The critical coupling of a confined well on the line

(a) A particle on the line is kept in |x| < 1, with ∂ψ/∂n = −4ψ at |x| = 1. It has H = p² − λv, with ħ = 1 and v = |x|(1 − |x|). Enclose the coupling λ₁ above which it has a negative level.
(b) Enclose the coupling λ₁ above which it has a negative level among odd states. The rest is as in (a).

Bounds are rounded outwards (lower ones down, upper ones up), and β is rounded up. Gaps and percentages come from the rounded numbers as printed.

(a) The lowest state f is even, so work on 0 < x < 1. The wall sets f′(1) = −4f(1). Let G invert f ↦ −f″; here Gxⁿ = ((n + 6)/4 − xⁿ⁺²)/((n + 1)(n + 2)). Then 1/λ₁ is the top eigenvalue of the positive Birman–Schwinger operator K = Gv. The trace of K is (Gv)(0) = 7/24 − 1/6 = 1/8, so λ₁ ≥ 8.

For f > 0 and g = Kf, −g″ = vf, so Barta's inequality and the Rayleigh quotient of g give inf f/g ≤ λ₁ ≤ ∫vfg/∫vg². Integrals use ∫xⁿ = 1/(n + 1) with the weight.

With f = 1, vf = x − x² and g = (1/24)h, where h = 3 − 4x³ + 2x⁴.
  (3 − 4x³ + 2x⁴)(f/g − 8) = 32x³ − 16x⁴ = x³(32 − 16x) ≥ 0
  ∫vfh = 3/2 − 1 − 4/5 + 1 − 2/7 = 29/70
  ∫vh² = 9/2 − 3 − 24/5 + 6 − 12/7 + 2 − 32/9 + 2 − 4/11 = 7391/6930
So λ₁ ≥ 8 and λ₁ ≤ 24·(29/70)/(7391/6930) = 68904/7391 < 9.323.

By the trace, K's other eigenvalues are at most 1/8 − 7391/68904 ≤ 0.018 = β. This f has ∫vf² = 1/2 − 1/3 = 1/6, and Temple's inequality for K gives λ₁ ≥ (∫vfg − β∫vf²)/(∫vg² − β∫vfg) = (29/1680 − 0.018·(1/6))/(7391/3991680 − 0.018·(29/1680)) > 9.255.

So 9.255 ≤ λ₁ ≤ 9.323, a gap of 0.73% of λ₁ itself. Numerically (uncertified) λ₁ ≈ 9.2987. On the same scale the lower bounds 8.000, 8.000 and 9.255 miss it by 14%, 14% and 0.47%, and the upper by 0.26%.

(b) Writing ψ = xf(|x|) makes f a radial function in 3 dimensions, with ∇²f = f″ + 2f′/x and weight x². Below, x stands for |x|. The wall sets f′(1) = −5f(1). Let G invert f ↦ −∇²f; here Gxⁿ = ((n + 7)/5 − xⁿ⁺²)/((n + 2)(n + 3)). The trace of K is (Gv)(0) = 2/15 − 9/100 = 13/300, so λ₁ ≥ 300/13 > 23.07.

For f > 0 and g = Kf, −∇²g = vf, so Barta's inequality and the Rayleigh quotient of g give inf f/g ≤ λ₁ ≤ ∫vfg/∫vg². Integrals use ∫xⁿ = 1/(n + 3) with the weight.

With f = 1, vf = x − x² and g = (1/300)h, where h = 13 − 25x³ + 15x⁴.
  (13 − 25x³ + 15x⁴)(f/g − 23) = 1 + 575x³ − 345x⁴ = x³(575 − 345x) + 1 ≥ 0
  ∫vfh = 13/4 − 13/5 − 25/7 + 5 − 5/3 = 173/420
  ∫vh² = 169/4 − 169/5 − 650/7 + 130 − 130/3 + 125/2 − 125 + 325/4 − 225/13 = 5053/1365
So λ₁ ≥ 23 and λ₁ ≤ 300·(173/420)/(5053/1365) = 168675/5053 < 33.39.

By the trace, K's other eigenvalues are at most 13/300 − 5053/168675 ≤ 0.014 = β. This f has ∫vf² = 1/4 − 1/5 = 1/20, and Temple's inequality for K gives λ₁ ≥ (∫vfg − β∫vf²)/(∫vg² − β∫vfg) = (173/126000 − 0.014·(1/20))/(5053/122850000 − 0.014·(173/126000)) > 30.71.

So 30.71 ≤ λ₁ ≤ 33.39, a gap of 8.2% of λ₁ itself. Numerically (uncertified) λ₁ ≈ 32.872. On the same scale the lower bounds 23.07, 23.00 and 30.71 miss it by 30%, 30% and 6.6%, and the upper by 1.6%.